¹³⁸Sn in the f7/2–p3/2–p1/2–h9/2–f5/2 shell model with a Gaussian force, spin 1

¹³⁸Sn is modelled as six neutrons outside an inert ¹³²Sn core, in the finite basis of the orbits 1f7/2, 2p3/2, 2p1/2, 0h9/2 and 1f5/2 at ε = 0, 0.9, 1.4, 1.6 and 2 MeV. They interact only through the force v exp(−r₁₂²/(0.6 b)²), for oscillator orbitals of length b, with v = −48 MeV in spin singlets and −12 MeV in triplets. Bound E, the lowest of the 2,429 levels with spin I = 1.

Bounds are rounded outwards (lower ones down, upper ones up). Gaps come from the printed numbers, and each set of other percentages is rounded to sum to 100%, counting any unlisted rest.

Some diagonal elements of the interaction V, in MeV:
f7/2–f7/2, J = 0, 2, 4, 6: −0.86, −0.29, −0.16, −0.10
f7/2–p3/2, J = 2…5: −0.45, −0.07, −0.17, −0.06
f7/2–p1/2, J = 3, 4: −0.07, −0.23
p3/2–p3/2, J = 0, 2: −0.73, −0.24
p3/2–p1/2, J = 1, 2: −0.07, −0.42
p1/2–p1/2, J = 0: −0.40
Between J = 0 pairs in f7/2, p3/2, p1/2, h9/2, f5/2, V ≈ [−0.86, −0.35, −0.23, −0.38, −0.65; −0.35, −0.73, −0.46, −0.22, −0.29; −0.23, −0.46, −0.40, −0.17, −0.22; −0.38, −0.22, −0.17, −1.04, −0.38; −0.65, −0.29, −0.22, −0.38, −0.67].

Average over all determinants of (f7/2)⁶. Pair counts times means of the unrounded V are 15·(−0.182) for f7/2–f7/2. With Σε = 0, this centroid, taken without regard to spin, is −2.73.

H is the sum over 15 pairs of V + (ε₁ + ε₂)/5, whose lowest eigenvalues are at least −1.759 (J = 0), −0.907 (J = 2), −0.525 (J = 4) and −0.330 (J = 0). So E ≥ 15·(−1.759) ≥ −26.39. By Yang's bound one pair state holds at most 6·26/(2·30) = 13/5 pairs, so filling the multiplets gives E ≥ (13/5)·(−1.759) + (62/5)·(−0.907) ≥ −15.83.

Minimizing ⟨H⟩ over two-body density matrices that obey necessary conditions gives a lower bound. Coupled to good angular momentum, the matrix has 241 entries, with ⟨I²⟩ = 2 (which fixes the spin only on average). D, Q and G require ⟨O†O⟩ ≥ 0 for O = aa, a†a† and a†a, and T1 and T2 require ⟨O†O + OO†⟩ ≥ 0 for a†a†a† and a†a†a, in blocks labelled by the rank of O. Where a row's optimum clearly violates a block not yet imposed, one is named.
conditions | blocks, largest size | E ≥ | gap | violated eigenvalue | time
D | 9, 11 | −18.08 | 741% | G(1): −1.2 | 90 ms
DQ | 18, 11 | −18.08 | 741% | G(1): −1.2 | 0.1 s
DG | 19, 20 | −4.19 | 92% | T2(5/2): −0.027 | 0.6 s
DQG | 28, 20 | −4.19 | 92% | T2(5/2): −0.027 | 0.9 s
+T1 | 40, 65 | −4.19 | 92% | T2(5/2): −0.027 | 5 s
+T2 | 53, 204 | −4.10 | 88% | – | 67 s
From above, diagonalization (45,825 states, 45 s) gives −2.22. So −4.10 ≤ E ≤ −2.22 MeV, with the lower bound from the +T2 row, whose own certificate isn't printed. Gaps to that upper bound are shares of 2.14 MeV, the depth of V's lowest eigenvalue.

In the trial state, the DQG certificate's squares make up its gap of 1.97 MeV (G 95%, D 5%). Of its 10 G blocks, these matter most. Listed, from unrounded values, are the lowest eigenvalue at the DQ optimum, the MeV lost if the block is dropped, its squares' value in the trial state, and the main transitions in its leading square.
block | eigenvalue | loss | value | transitions
(1) | −1.23 | 1.9 | 0.30 | 40% f5/2→f7/2, 14% f7/2→f7/2, 12% h9/2→h9/2
(3) | −1.23 | 0.45 | 0.59 | 19% h9/2→h9/2, 12% f5/2→p1/2, 11% f5/2→f5/2
(5) | −0.88 | 0.18 | 0.45 | 43% f5/2→f5/2, 12% h9/2→f5/2, 10% h9/2→h9/2
(2) | −1.20 | 0.098 | 0.41 | 51% f5/2→f7/2, 13% p3/2→f7/2, 10% h9/2→f7/2
(4) | −0.88 | 0.038 | 0.07 | 33% f5/2→f7/2, 28% h9/2→f7/2, 13% p1/2→f7/2

The orbits' occupations (uncertified), and the number of pairs in the fullest J = 0 state:
optimum | f7/2 | p3/2 | p1/2 | h9/2 | f5/2 | pairs
DQ | 2.29 | 1.23 | 0.58 | 1.19 | 0.71 | 10.71
DQG | 5.23 | 0.34 | 0.09 | 0.14 | 0.19 | 1.72
+T1 | 5.23 | 0.34 | 0.09 | 0.14 | 0.19 | 1.72
+T2 | 5.27 | 0.33 | 0.08 | 0.13 | 0.18 | 1.77
diagonalization | 4.74 | 1.05 | 0.07 | 0.04 | 0.09 | 0.28

The lowest level of each of these spins, with the same H, has these two lower bounds and upper bound:
I | DQG | +T2 | E ≤
0 | −4.20 | −4.10 | −4.08
1 | −4.19 | −4.10 | −2.22
2 | −4.16 | −4.04 | −3.33
3 | −4.10 | −3.94 | −2.61
4 | −4.02 | −3.81 | −3.10
5 | −3.91 | −3.64 | −2.50
6 | −3.77 | −3.44 | −3.03
These figures can't order I = 1 against I = 0. Above the I = 0 level, I = 2 lies at 0.04 to 0.77, I = 4 lies at 0.27 to 1.00 and I = 6 lies at 0.64 to 1.07 MeV, and I = 3 and 5 lie above it too. A mixture of the I = 0 and 6 trial states has the same ⟨I²⟩ as I = 1 and an energy of at most −4.03, so no further positivity condition could lift that spin's bound above that energy.